8 repelling beads joined by 7 springs into a tree

Classical beads a to h move in three dimensions. Each of the springs ab, bc, cd, de, dh, ef, eg has the energy r²/2, and each of the 28 pairs of beads adds 1/r², r being their distance. Springs can cross. Enclose the lowest energy E₀.

Bounds are rounded outwards (lower ones down, upper ones up), the best c down, and energies in other dimensions up. Gaps come from the printed bounds.

For any w > 0, 1/r² ≥ m(w) − wr²/2 with m = √(2w), and equality at w = 2/r⁴. Giving each pair a weight w leaves Σ m(w) plus a quadratic form in the positions, with the matrix Ω = L − L(w), where L is the springs' graph Laplacian and L(w) that of the weights. So Ω ⪰ 0 proves E₀ ≥ Σ m(w).

Equal weights. The degrees are 1, 2, 2, 3, 3, 1, 1, 1, and det(λ − L) = λ(λ − 1)(λ² − 4λ + 2)(λ⁴ − 9λ³ + 25λ² − 23λ + 4). Its lowest nonzero root, 0.2243, must cover the eigenvalue 8w of L(w), so w = 0.02803 (rounded down) and E₀ ≥ 6.62.

Paths. There are 7, 8, 7, 4, 2 pairs at graph distances D = 1, 2, 3, 4, 5. Try w = c/D⁴. By Cauchy–Schwarz a pair's r² is at most D times the sum of r² along a shortest path, so it loads each spring there by c/D³, shared equally among such paths. The loads, divided by c, are
de: 1 + 4/8 + 5/27 + 3/64 + 2/125 = 1.7481
cd: 1 + 3/8 + 5/27 + 4/64 + 2/125 = 1.6387
bc: 1 + 2/8 + 3/27 + 4/64 + 2/125 = 1.4396
dh: 1 + 2/8 + 3/27 + 1/64 = 1.3767
ef eg: 1 + 2/8 + 2/27 + 1/64 + 1/125 = 1.3477
ab: 1 + 1/8 + 1/27 + 2/64 + 2/125 = 1.2093
Loads up to 1 keep Ω ⪰ 0, so c ≈ 0.572. The unrounded c gives m ≈ 1.0696, 0.2674, 0.1188, 0.0669, 0.0428 and E₀ ≥ 10.81. Testing Ω directly allows c = 0.6717, for 11.71.

Free weights. E is convex in the Gram matrix of the beads, so its minimum in 7 dimensions is easy to find, and its unrounded distances give the best w, here rounded down.
pairs | D | r | w | m
ab | 1 | 1.245 | 0.833 | 1.29074
bc | 1 | 1.312 | 0.674 | 1.16103
cd | 1 | 1.389 | 0.537 | 1.03634
de | 1 | 1.440 | 0.464 | 0.96333
dh | 1 | 1.307 | 0.684 | 1.16962
ef eg | 1 | 1.304 | 0.691 | 1.17558
ac | 2 | 2.557 | 0.0468 | 0.30594
bd | 2 | 2.700 | 0.0376 | 0.27423
ce | 2 | 2.601 | 0.0437 | 0.29563
ch | 2 | 2.217 | 0.0827 | 0.40669
df dg | 2 | 2.459 | 0.0546 | 0.33045
eh | 2 | 2.329 | 0.068 | 0.36878
fg | 2 | 2.076 | 0.107 | 0.46260
ad | 3 | 3.944 | 0.00826 | 0.12853
be | 3 | 3.854 | 0.00906 | 0.13461
bh | 3 | 3.367 | 0.0155 | 0.17607
cf cg | 3 | 3.505 | 0.0132 | 0.16248
fh gh | 3 | 3.202 | 0.019 | 0.19494
ae | 4 | 5.072 | 0.00302 | 0.07772
ah | 4 | 4.537 | 0.00472 | 0.09716
bf bg | 4 | 4.679 | 0.00417 | 0.09132
af ag | 5 | 5.851 | 0.0017 | 0.05831
Ω has the diagonal 0.101, 0.423, 0.589, 1.16, 1.03, 0.109, 0.109, 0.107, and exact elimination finds only the positive pivots 0.101, 0.146, 0.144, 0.144, 0.06, 0.001, 0.0003. So E₀ ≥ 12.3751. Weights of 14 digits (<0.01 s) give 12.383624, and with the best of 150 descents in 3D,
12.383624 ≤ E₀ ≤ 12.383625.

Relative to the upper bound, the gap is 47% with equal weights, 13% with paths, 5.4% with the best c and under 0.0001% with free weights. The relaxed optimum spans 3 dimensions (numerically), with Σx² = 31.4, 4.56, 2.15 along its principal axes. The best energies found in 1D (15.2493) and in 2D (12.4035) obey the same bound.